Proving Temple's hypothesis for ¹A′, ³A′ and ³A″ in BeHeH⁵⁺ (isosceles triangle with apex angle 120°, R = 2 bohr)

Two electrons move in the continuum around fixed nuclei: He and H are each a distance R from Be, at an angle of 120°, where R = 2. In atomic units Ĥ = h₁ + h₂ + 1/r₁₂, with h = −∇²/2 − 2/r_He − 4/r_Be − 1/r_H. Energies omit the nuclear repulsion, 4/2 + 8/2 + 2/3.464 ≈ 6.577. The point group is Cs, with He at (1.59, 0, 0), Be at (−0.38, −0.31, 0) and H at (−1.64, 1.24, 0). In each of the sectors ¹A′ (totally symmetric), ³A′ and ³A″ (transforming like z), the levels are E₀ ≤ E₁ ≤ …, with each multiplet counted once. How much repulsion must a bound on E₁ keep for Temple's inequality to bound E₀?

Bounds are rounded outwards (lower ones and ρ down, upper ones up). Gaps and widths come from the printed numbers, and the gaps are rounded up.

For a normalized ψ of K symmetrized correlated Gaussians, λ = ⟨Ĥ⟩ is an upper bound and r = (Ĥ − λ)ψ is the residual. If λ < ρ ≤ E₁, then (Ĥ − E₀)(Ĥ − ρ) ≥ 0, which gives Temple's E₀ ≥ λ − ‖r‖²/(ρ − λ). Even with half its kinetic energy, h is certified to stay above −19.7. So with T the electrons' kinetic energy and any s > 0, Ĥ + c ≥ (T + s)/2 for c = 39.4 + s/2. Dividing the product by Ĥ + c discounts the residual's short wavelengths, and gives the weighted bound E₀ ≥ λ − μ(ρ + c)/(ρ − λ) for a certified μ ≥ 2⟨r|(T + s)⁻¹|r⟩. Both norms are rounded up far enough to cover the rounding of λ.

The states of h below −1.19 are counted by the eigenvalues above 1 of its Birman–Schwinger kernel. Expanding that in 1950 Sturmians, with a bound on the rest, shows that eigenvalue number 29 is at most 0.982, so there are only 28: 19×a′ + 9×a″. Gaussian orbitals |i⟩ approximate those, and 2×a″ + 7×a′ more, marked °, allow for correlation. Bounds on their residuals prove h ≥ Σ eᵢ|i⟩⟨i| − 1.19(1 − P), where P projects on all 37. These are the main ones used below, with their radius about the centre of charge, their mean inverse distance from each kind of centre (which shows where they sit) and their e:

orbital | √⟨r²⟩ | ⟨1/r_He⟩ | ⟨1/r_Be⟩ | ⟨1/r_H⟩ | e
1a′ | 0.650 | 0.50 | 4.02 | 0.50 | −9.557
2a′ | 1.53 | 1.78 | 0.66 | 0.32 | −4.449
3a′ | 1.45 | 0.43 | 0.98 | 0.82 | −3.600
1a″ | 1.33 | 0.49 | 1.03 | 0.46 | −3.403
4a′ | 1.5 | 0.64 | 1.01 | 0.50 | −3.269
5a′ | 1.6 | 0.87 | 1.01 | 0.37 | −3.192
2a″ | 2.1 | 0.66 | 0.57 | 0.36 | −2.309
7a′ | 2.2 | 0.50 | 0.63 | 0.59 | −2.251
8a′ | 2.5 | 0.56 | 0.50 | 0.36 | −2.114
3a″ | 2.2 | 0.39 | 0.56 | 0.48 | −2.070
9a′ | 2.4 | 0.39 | 0.55 | 0.44 | −1.974
4a″ | 2.7 | 0.35 | 0.54 | 0.36 | −1.849
7a″ | 3.6 | 0.35 | 0.36 | 0.29 | −1.352
25a′° | 2.1 | 0.65 | 1.87 | 0.40 | −0.232
11a″° | 1.9 | 0.54 | 1.58 | 0.42 | −0.213

Without repulsion a configuration has its bare energy, the sum of its e. A state with an electron outside P is only known to lie above −9.557 − 1.19 = −10.747, a ceiling on every bound from these orbitals. Bazley's projection restores part of the repulsion: by Cauchy–Schwarz, 1/r₁₂ is at least the operator that is (Q r₁₂ Q)⁻¹ on a set Q of configurations and 0 elsewhere, so that replacement lowers every level. A bound is set either by an eigenvalue of the matrix inside Q or by something left outside. Q starts from the lowest two configurations. Each later step adds the lowest one outside if that holds the bound down, and otherwise the one that gains most at that step. The first few give a certificate: with their bare energies D on a diagonal and a rounded matrix M ≥ Q r₁₂ Q, completing squares in D + M⁻¹ − x leaves as many negative ones as there are eigenvalues below x. That is done with the exact M⁻¹ and shown rounded, without terms under 0.0005, and rounding M and x can leave it a little below the table's row for the same configurations. The conclusions use each table's last row, and not these short certificates. Each table also shows how far below λ the two bounds on E₀ fall with that ρ, rounded up.

¹A′ has 26·27/2 (a′⊗a′) + 11·12/2 (a″⊗a″) = 417 configurations. With K = 128 (13 s), λ = −16.6615295, ‖r‖² = 1.24, s = 10, c = 44.4 and μ = 3.01×10⁻⁶.

added to Q | its bare energy | ρ set by | ρ | ρ − λ | Temple gap | weighted gap
nothing |  | 1a′ 2a′ | −14.006 | 2.6555295 | 0.467 | 0.0000345
(1a′)² | −9.557 − 9.557 = −19.114 | 1a′ 2a′ | −14.006 | 2.6555295 | 0.467 | 0.0000345
1a′ 2a′ | −9.557 − 4.449 = −14.006 | Q's matrix | −13.453 | 3.2085295 | 0.387 | 0.0000291
1a′ 5a′ | −9.557 − 3.192 = −12.749 | Q's matrix | −13.440 | 3.2215295 | 0.385 | 0.0000290
1a′ 4a′ | −9.557 − 3.269 = −12.826 | Q's matrix | −13.432 | 3.2295295 | 0.384 | 0.0000289
1a′ 8a′ | −9.557 − 2.114 = −11.671 | Q's matrix | −13.425 | 3.2365295 | 0.384 | 0.0000289
1a′ 25a′° | −9.557 − 0.232 = −9.789 | Q's matrix | −13.423 | 3.2385295 | 0.383 | 0.0000288
all 417 |  | Q's matrix | −13.402 | 3.2595295 | 0.381 | 0.0000287

Dropping the repulsion already gives ρ > λ. For the first three, with x = −13.441:

rows of M | rows of M⁻¹, to four decimals | diagonal of D + M⁻¹ − x
0.545  −0.066  −0.126 | 1.8880  0.0998  0.1776 | −3.7850
−0.066  1.818  −0.320 | 0.0998  0.5765  0.1297 | 0.0115
−0.126  −0.320  1.519 | 0.1776  0.1297  0.7004 | 1.3924

The quadratic form is about −3.785(v₁ − 0.026v₂ − 0.047v₃)² + 1.401(v₃ + 0.096v₂)² + 0.0012v₂². Outside Q nothing is below 1a′ 3a′ at −13.157, so E₁ ≥ −13.441, against the table's −13.440.

³A′ has 26·25/2 (a′⊗a′) + 11·10/2 (a″⊗a″) = 380 configurations. With K = 256 (48 s), λ = −13.357748, ‖r‖² = 0.861, s = 10, c = 44.4 and μ = 5.09×10⁻⁶.

added to Q | its bare energy | ρ set by | ρ | ρ − λ | Temple gap | weighted gap
nothing |  | 1a′ 3a′ | −13.157 | 0.200748 | 4.29 | 0.000793
1a′ 2a′ | −9.557 − 4.449 = −14.006 | 1a′ 3a′ | −13.157 | 0.200748 | 4.29 | 0.000793
1a′ 3a′ | −9.557 − 3.600 = −13.157 | 1a′ 4a′ | −12.826 | 0.531748 | 1.62 | 0.000303
1a′ 4a′ | −9.557 − 3.269 = −12.826 | 1a′ 5a′ | −12.749 | 0.608748 | 1.42 | 0.000265
1a′ 5a′ | −9.557 − 3.192 = −12.749 | Q's matrix | −12.450 | 0.907748 | 0.949 | 0.000180
1a′ 7a′ | −9.557 − 2.251 = −11.808 | Q's matrix | −12.433 | 0.924748 | 0.932 | 0.000176
1a′ 9a′ | −9.557 − 1.974 = −11.531 | Q's matrix | −12.427 | 0.930748 | 0.926 | 0.000175
all 380 |  | Q's matrix | −12.384 | 0.973748 | 0.885 | 0.000168

Dropping the repulsion already gives ρ > λ. For the first three, with x = −12.448:

rows of M | rows of M⁻¹, to four decimals | diagonal of D + M⁻¹ − x
1.835  −0.017  −0.263 | 0.5602  0.0093  0.1061 | −0.9978
−0.017  1.408  −0.034 | 0.0093  0.7108  0.0191 | 0.0018
−0.263  −0.034  1.392 | 0.1061  0.0191  0.7389 | 0.3609

The quadratic form is about −0.998(v₁ − 0.009v₂ − 0.106v₃)² + 0.372(v₃ + 0.054v₂)² + 0.0008v₂². Outside Q nothing is below 1a′ 5a′ at −12.749, so E₁ ≥ −12.749.

³A″ has 26·11 (a′⊗a″) = 286 configurations. With K = 256 (78 s), λ = −12.04136, ‖r‖² = 1.68, s = 10, c = 44.4 and μ = 2.18×10⁻⁵.

added to Q | its bare energy | ρ set by | ρ | ρ − λ | Temple gap | weighted gap
nothing |  | 1a′ 2a″ | −11.866 | 0.17536 | 9.59 | 0.00405
1a′ 1a″ | −9.557 − 3.403 = −12.960 | 1a′ 2a″ | −11.866 | 0.17536 | 9.59 | 0.00405
1a′ 2a″ | −9.557 − 2.309 = −11.866 | 1a′ 3a″ | −11.627 | 0.41436 | 4.06 | 0.00173
1a′ 3a″ | −9.557 − 2.070 = −11.627 | 1a′ 4a″ | −11.406 | 0.63536 | 2.65 | 0.00114
1a′ 4a″ | −9.557 − 1.849 = −11.406 | Q's matrix | −11.383 | 0.65836 | 2.56 | 0.00110
1a′ 7a″ | −9.557 − 1.352 = −10.909 | Q's matrix | −11.374 | 0.66736 | 2.52 | 0.00108
1a′ 11a″° | −9.557 − 0.213 = −9.770 | Q's matrix | −11.363 | 0.67836 | 2.48 | 0.00107
all 286 |  | Q's matrix | −11.346 | 0.69536 | 2.42 | 0.00104

Dropping the repulsion already gives ρ > λ. For the first three, with x = −11.384:

rows of M | rows of M⁻¹, to four decimals | diagonal of D + M⁻¹ − x
1.294  −0.206  −0.156 | 0.7916  0.0756  0.0563 | −0.7844
−0.206  2.134  0.031 | 0.0756  0.4759  −0.0014 | −0.0061
−0.156  0.031  2.153 | 0.0563  −0.0014  0.4686 | 0.2256

The quadratic form is about −0.784(v₁ − 0.096v₂ − 0.072v₃)² + 0.230(v₃ + 0.018v₂)² + 0.0011v₂². Outside Q nothing is below 1a′ 4a″ at −11.406, so E₁ ≥ −11.406.

Below, E₀ is enclosed by λ and the smallest gap. Separate Ritz calculations bound E₁ from above. The width of E₀'s enclosure is given relative to the ionization energy (the ion's ground energy, from a separate trial function, less this level's upper bound: −9.501 + 16.661 = 7.160 for ¹A′, −9.501 + 13.357 = 3.856 for ³A′, −9.501 + 12.041 = 2.540 for ³A″).

sector | leading configurations of E₀ → E₁ (uncertified) | E₀ | width | E₁ | E₁ − E₀
¹A′ | (1a′)² (98%) → 1a′ 2a′ (96%) | [−16.6615582, −16.6615295] | 0.00040% | [−13.402, −13.331] | [3.259, 3.331]
³A′ | 1a′ 2a′ (98%) → 1a′ 3a′ (94%) | [−13.357916, −13.357748] | 0.0044% | [−12.384, −12.312] | [0.973, 1.046]
³A″ | 1a′ 1a″ (95%) → 1a′ 2a″ (94%) | [−12.04240, −12.04136] | 0.041% | [−11.346, −11.274] | [0.695, 0.769]

The second Ritz value of ψ's Gaussians, −13.282 in ¹A′ and −12.243 in ³A′, is above E₁ and would be a false ρ. The lowest triplet is ³A′, as the same methods give ³A″ ≥ −12.04240.